A particle in a polyiamond of 41 triangles

·· ·· ▲A ▼B ▲C ▼D ▲E ·· ·· ·· ··
·· ▲F ▼G ▲H ▼I ▲J ▼K ▲L ▼M ▲N ··
▲O ▼P ▲Q ▼R ▲S ▼T ▲U ▼V ▲W ▼X ▲Y
▼Z ▲a ▼b ▲c ▼d ▲e ▼f ▲g ▼h ·· ··
·· ▼i ▲j ▼k ▲l ▼m ▲n ▼o ·· ·· ··

These equilateral triangles of side 1 are joined along their common edges. Bound the lowest eigenvalue λ₁ of the continuum −∇² with hard walls. Then enclose the next levels.

Bounds are rounded outwards (lower ones down, upper ones up), and the tabulated levels μ are rounded down. Gaps and ratios come from the printed bounds.

The area is 41√3/4, so Faber–Krahn gives λ₁ ≥ 1.023. Along the three lattice directions, chord lengths ℓ are at most (6, 5, 5) in R, S and T; (5, 5, 5) in H, I, J and d; (6, 5, 4) in Q and U. Each chord costs at least π²/ℓ², |∇ψ|² is 2/3 of the three squared derivatives' sum, and no triangle, listed or not, has a smaller Σ1/ℓ² than the first, so λ₁ ≥ (2π²/3)(1/36 + 1/25 + 1/25) ≥ 0.7091.

Crouzeix–Raviart functions are linear on each triangle and match only at edge midpoints. Their lowest level μ obeys μu = 16u − 4s, where s sums u over the other edges of an edge's two triangles. By Collatz–Wielandt, the largest s/u for any positive u on the 53 inner edges bounds μ from below:

edge | u | s | s/u ≤
AB | 12 | 23 + 21 = 44 | 3.667
AG | 23 | 12 + 26 + 47 = 85 | 3.696
BC | 21 | 12 + 22 + 44 = 78 | 3.715
CD | 22 | 21 + 44 + 15 = 80 | 3.637
CI | 44 | 21 + 22 + 59 + 63 = 165 | 3.750
DE | 15 | 22 + 31 = 53 | 3.534
EK | 31 | 15 + 57 + 44 = 116 | 3.742
FG | 26 | 23 + 25 + 47 = 95 | 3.654
FP | 25 | 26 + 22 + 45 = 93 | 3.720
GH | 47 | 23 + 26 + 59 + 67 = 175 | 3.724
HI | 59 | 44 + 47 + 67 + 63 = 221 | 3.746
HR | 67 | 47 + 59 + 66 + 79 = 251 | 3.747
IJ | 63 | 44 + 59 + 57 + 75 = 235 | 3.731
JK | 57 | 31 + 63 + 75 + 44 = 213 | 3.737
JT | 75 | 63 + 57 + 83 + 77 = 280 | 3.734
KL | 44 | 31 + 57 + 28 + 48 = 164 | 3.728
LM | 28 | 44 + 48 + 11 = 103 | 3.679
LV | 48 | 44 + 28 + 63 + 43 = 178 | 3.709
MN | 11 | 28 + 12 = 40 | 3.637
NX | 12 | 11 + 24 + 10 = 45 | 3.750
OP | 22 | 25 + 11 + 45 = 81 | 3.682
OZ | 11 | 22 + 19 = 41 | 3.728
PQ | 45 | 25 + 22 + 66 + 55 = 168 | 3.734
QR | 66 | 67 + 45 + 55 + 79 = 246 | 3.728
Qb | 55 | 45 + 66 + 40 + 55 = 206 | 3.746
RS | 79 | 67 + 66 + 83 + 79 = 295 | 3.735
ST | 83 | 75 + 79 + 79 + 77 = 310 | 3.735
Sd | 79 | 79 + 83 + 66 + 68 = 296 | 3.747
TU | 77 | 75 + 83 + 63 + 67 = 288 | 3.741
UV | 63 | 48 + 77 + 67 + 43 = 235 | 3.731
Uf | 67 | 77 + 63 + 62 + 48 = 250 | 3.732
VW | 43 | 48 + 63 + 24 + 25 = 160 | 3.721
WX | 24 | 12 + 43 + 25 + 10 = 90 | 3.750
Wh | 25 | 43 + 24 + 26 = 93 | 3.720
XY | 10 | 12 + 24 = 36 | 3.600
Za | 19 | 11 + 40 + 19 = 70 | 3.685
ab | 40 | 55 + 19 + 19 + 55 = 148 | 3.700
ai | 19 | 19 + 40 + 11 = 70 | 3.685
bc | 55 | 55 + 40 + 66 + 45 = 206 | 3.746
cd | 66 | 79 + 55 + 45 + 68 = 247 | 3.743
ck | 45 | 55 + 66 + 22 + 25 = 168 | 3.734
de | 68 | 79 + 66 + 62 + 48 = 255 | 3.750
ef | 62 | 67 + 68 + 48 + 48 = 231 | 3.726
em | 48 | 68 + 62 + 26 + 24 = 180 | 3.750
fg | 48 | 67 + 62 + 26 + 24 = 179 | 3.730
gh | 26 | 25 + 48 + 24 = 97 | 3.731
go | 24 | 48 + 26 + 13 = 87 | 3.625
ij | 11 | 19 + 22 = 41 | 3.728
jk | 22 | 45 + 11 + 25 = 81 | 3.682
kl | 25 | 45 + 22 + 26 = 93 | 3.720
lm | 26 | 48 + 25 + 24 = 97 | 3.731
mn | 24 | 48 + 26 + 13 = 87 | 3.625
no | 13 | 24 + 24 = 48 | 3.693

So μ ≥ 16 − 4×15/4 = 1, from CI, NX, WX, de and em. Liu's bound 1/λ₁ ≤ 1/μ + (0.1893h)² allows for what such functions miss on triangles of side h. With h = 1 it gives λ₁ ≥ 0.9654. From above, take a continuous piecewise linear ψ with these values on the lattice with h = 1/2, where dots lie on the wall:

             ·   ·   ·   ·   ·
           ·   3   5   5   4   ·
         ·   5   9  10   9   6   ·   ·   ·
       ·   6  11  14  15  13   9   5   2   ·
     ·   6  12  16  18  18  15  10   6   3   ·
   ·   5  11  16  19  20  18  14   9   4   1   ·
 ·   3   9  14  18  19  19  16  11   5   ·   ·   ·
   ·   5  10  14  16  17  15  11   6   ·
     ·   5   9  11  12  12   9   5   ·
       ·   3   5   6   6   6   4   ·
         ·   ·   ·   ·   ·   ·   ·

With Σψ² = 8251 and Σψψ′ = 23041 over neighbouring pairs, λ₁ ≤ 32(24753 − 23041)/(24753 + 23041) ≤ 1.147. On finer meshes, the same two methods give:

h | edges | μ | lower | upper | gap/upper | time
1/2 | 229 | 1.098 | 1.087 | 1.137 | 4.4% | 20 ms
1/4 | 950 | 1.1068 | 1.104 | 1.119 | 1.3% | 30 ms
1/8 | 3868 | 1.1095 | 1.1088 | 1.1130 | 0.38% | 90 ms
1/16 | 15608 | 1.1104 | 1.1102 | 1.1116 | 0.13% | 2.0 s (also bounding λ₂ to λ₉)

The finest mesh also proves λ₂ ≥ ρ = 2.62. For a normalized trial state u of energy Λ < ρ and a field σ with div σ = −Λu, let η² = ∫|σ − ∇u|². Lehmann–Goerisch gives 1/λ₁ ≤ 1/Λ + ρη²/(Λ²(ρ − Λ)).

degree | triangles | η² | lower | upper Λ | gap/upper | time
2 | 164 | 0.0015 | 1.1094 | 1.1121 | 0.24% | 20 ms
4 | 164 | 0.00025 | 1.11061 | 1.11105 | 0.040% | 40 ms
2 | 220, graded | 0.000321 | 1.11062 | 1.111187 | 0.051% | 20 ms
4 | 276, graded | 1.37×10⁻⁶ | 1.1108817 | 1.1108841 | 0.00022% | 50 ms

With λ₆ ≥ 5.76 and five trial states of degree 4, the matrix form of the same bound gives:

level | Liu, h = 1/16 | lower | upper | upper over λ₁'s
2 | 2.622 | 2.62509 | 2.62511 | 2.36
3 | 2.929 | 2.93194 | 2.93195 | 2.64
4 | 4.491 | 4.49725 | 4.49731 | 4.05
5 | 5.255 | 5.26278 | 5.26288 | 4.74